How much do the electrons of Sb¹¹⁺ repel?

Sb¹¹⁺ (zirconium-like antimony) has 40 electrons and a fixed nucleus, with H = Σᵢ(−½∇ᵢ² − 51/rᵢ) + W (continuum, nonrelativistic, atomic units), where W sums 1/rᵢⱼ over 780 pairs. Bound ⟨W⟩ and ⟨Σ1/rᵢ⟩ in an exact ground state, of energy E.

Bounds are rounded outwards (lower ones down, upper ones up). The gap and percentages come from the printed numbers.

The Hartree–Fock determinant [Kr] 4d⁴ ⁵D gives E ≤ −6274. So for any number t, a lower bound L on H + tW gives, in the ground state, t⟨W⟩ ≥ L − E ≥ L + 6274. Smearing the 40 electrons to Gaussians of width s lowers their repulsion, and their difference from a screening charge (charges q shaped like exp(−r²/a²)) has a positive Coulomb energy. Dropping that square gives Onsager's inequality W ≥ Σᵢu(rᵢ) − D, with u(r) = maxₛ[Σq erf(r/√(a² + s²))/r − 1/(√(2π)s)] and D = ΣΣqq′/√(π(a² + a′²)). That leaves independent electrons, whose lowest levels we add up. At t = 0, (q, a) = (1.7, 0.029), (6.1, 0.086), (16.8, 0.24), (15.2, 0.67) gives D ≤ 2138.15 (the unrounded sum of self-energies near 39.8, 173, 469, 138 and cross terms near 129, 133, 43.5, 454, 155, 405). At a few radii, with one term for each Gaussian and the smeared electron's self-energy last, adding the terms as rounded:

r | best s | u(r) | screened charge 51 − ru
0.02 | 0.021 | 48 + 76 + 79 + 26 − 19 = 210 | 46.8
0.05 | 0.030 | 30.9 + 68.6 + 77.3 + 25.5 − 13.3 = 189.0 | 41.6
0.1 | 0.046 | 16.8 + 52.0 + 73.5 + 25.4 − 8.7 = 159.0 | 35.1
0.2 | 0.076 | 8.5 + 30.1 + 62.1 + 24.7 − 5.2 = 120.2 | 27.0
0.5 | 0.17 | 3.40 + 12.20 + 33.06 + 21.09 − 2.35 = 67.40 | 17.3
1 | 0.36 | 1.70 + 6.10 + 16.78 + 14.24 − 1.11 = 37.71 | 13.3
2 | 0.85 | 0.85 + 3.05 + 8.39 + 7.53 − 0.47 = 19.35 | 12.3

Lower bounds on the filled levels of −½∇² − 51/r + u are 1s² −1097.43, 2s² −173.69, 2p⁶ −164.46, 3s² −41.98, 3p⁶ −37.97, 3d¹⁰ −30.30, 4s² −13.70, 4p⁶ −12.20, 4d⁴ −9.55, so E ≥ −4282.58 − 2138.15 ≥ −6421. That gap, 147 or 2.3% of the upper bound's size, gets divided by t, so t can't be small, while a large t distorts the atom.

The ground state's kinetic energy is |E| (virial theorem), so rescaling it gives the sharper 2|E| − t⟨W⟩ ≤ 2√(|E||L|). As |E| − √(|E||L|) grows with |E| here, 6274 may stand for |E|. The table shows both versions.

t | L | ⟨W⟩, plain | ⟨W⟩, rescaled
−1 | −8779 | ≤ 2505 | ≤ 2296
−0.95 | −8643 | ≤ 2494 | ≤ 2295
−0.7 | −7989 | ≤ 2450 | ≤ 2303
−0.5 | −7501 | ≤ 2454 | ≤ 2345
−0.3 | −7044 | ≤ 2567 | ≤ 2493
−0.15 | −6723 | ≤ 2994 | ≤ 2942
0.1 | −6231 | ≥ 430 | ≥ 430
0.2 | −6051 | ≥ 1115 | ≥ 1125
0.3 | −5881 | ≥ 1310 | ≥ 1331
0.5 | −5581 | ≥ 1386 | ≥ 1426
0.7 | −5334 | ≥ 1342 | ≥ 1397
1 | −5042 | ≥ 1232 | ≥ 1299

At t = −0.95, with u and D multiplied by 0.05, (q, a) = (1.8, 0.029), (5.8, 0.08), (17, 0.18), (15.4, 0.41) gives 0.05D ≤ 147.67 (the unrounded sum of self-energies near 2.23, 8.39, 32.0, 11.5 and cross terms near 6.92, 9.47, 3.80, 28.2, 12.1, 33.0) and, per electron, the lower bounds 1s² −1288.03, 2s² −315.76, 2p⁶ −315.15, 3s² −138.14, 3p⁶ −137.81, 3d¹⁰ −137.21, 4s² −76.97, 4p⁶ −76.80, 4d⁴ −76.50, so H + tW ≥ −8494.46 − 147.67 ≥ −8643. Hence ⟨W⟩ ≤ 2(6274 − √(6274 × 8643))/(−0.95) ≤ 2295.

At t = 0.5, with u and D multiplied by 1.5, (q, a) = (2, 0.032), (7.1, 0.1), (17.9, 0.33), (8.8, 1.3) gives 1.5D ≤ 2331.44 (the unrounded sum of self-energies near 74.8, 302, 581, 35.6 and cross terms near 229, 183, 22.9, 624, 81.1, 199) and, per electron, the lower bounds 1s² −1038.47, 2s² −134.15, 2p⁶ −121.99, 3s² −17.98, 3p⁶ −13.52, 3d¹⁰ −5.28, 4s² −0.81, 10 at the edge of the continuum −0.01, so H + tW ≥ −3248.78 − 2331.44 ≥ −5581. Hence ⟨W⟩ ≥ 2(6274 − √(6274 × 5581))/0.5 ≥ 1426.

So 1426 ≤ ⟨W⟩ ≤ 2295, around the determinant's 2042. The width is 43% of that value and 5.9 times the energy gap, and rescaling removed 18% of the plain interval. The virial theorem also gives 51⟨Σ1/rᵢ⟩ = ⟨W⟩ + 2|E|, so ⟨Σ1/rᵢ⟩ is between (1426 + 12548)/51 ≥ 274 and (2295 + 12842)/51 ≤ 297. The determinant has 2 × 50.5 + 2 × 11.6 + 6 × 11.6 + 2 × 4.2 + 6 × 4.1 + 10 × 4.0 + 2 × 1.8 + 6 × 1.7 + 4 × 1.5 ≈ 287, subshell by subshell. The ratio of repulsion to nuclear attraction, ⟨W⟩/(⟨W⟩ + 2|E|), lies between 0.099 and 0.155.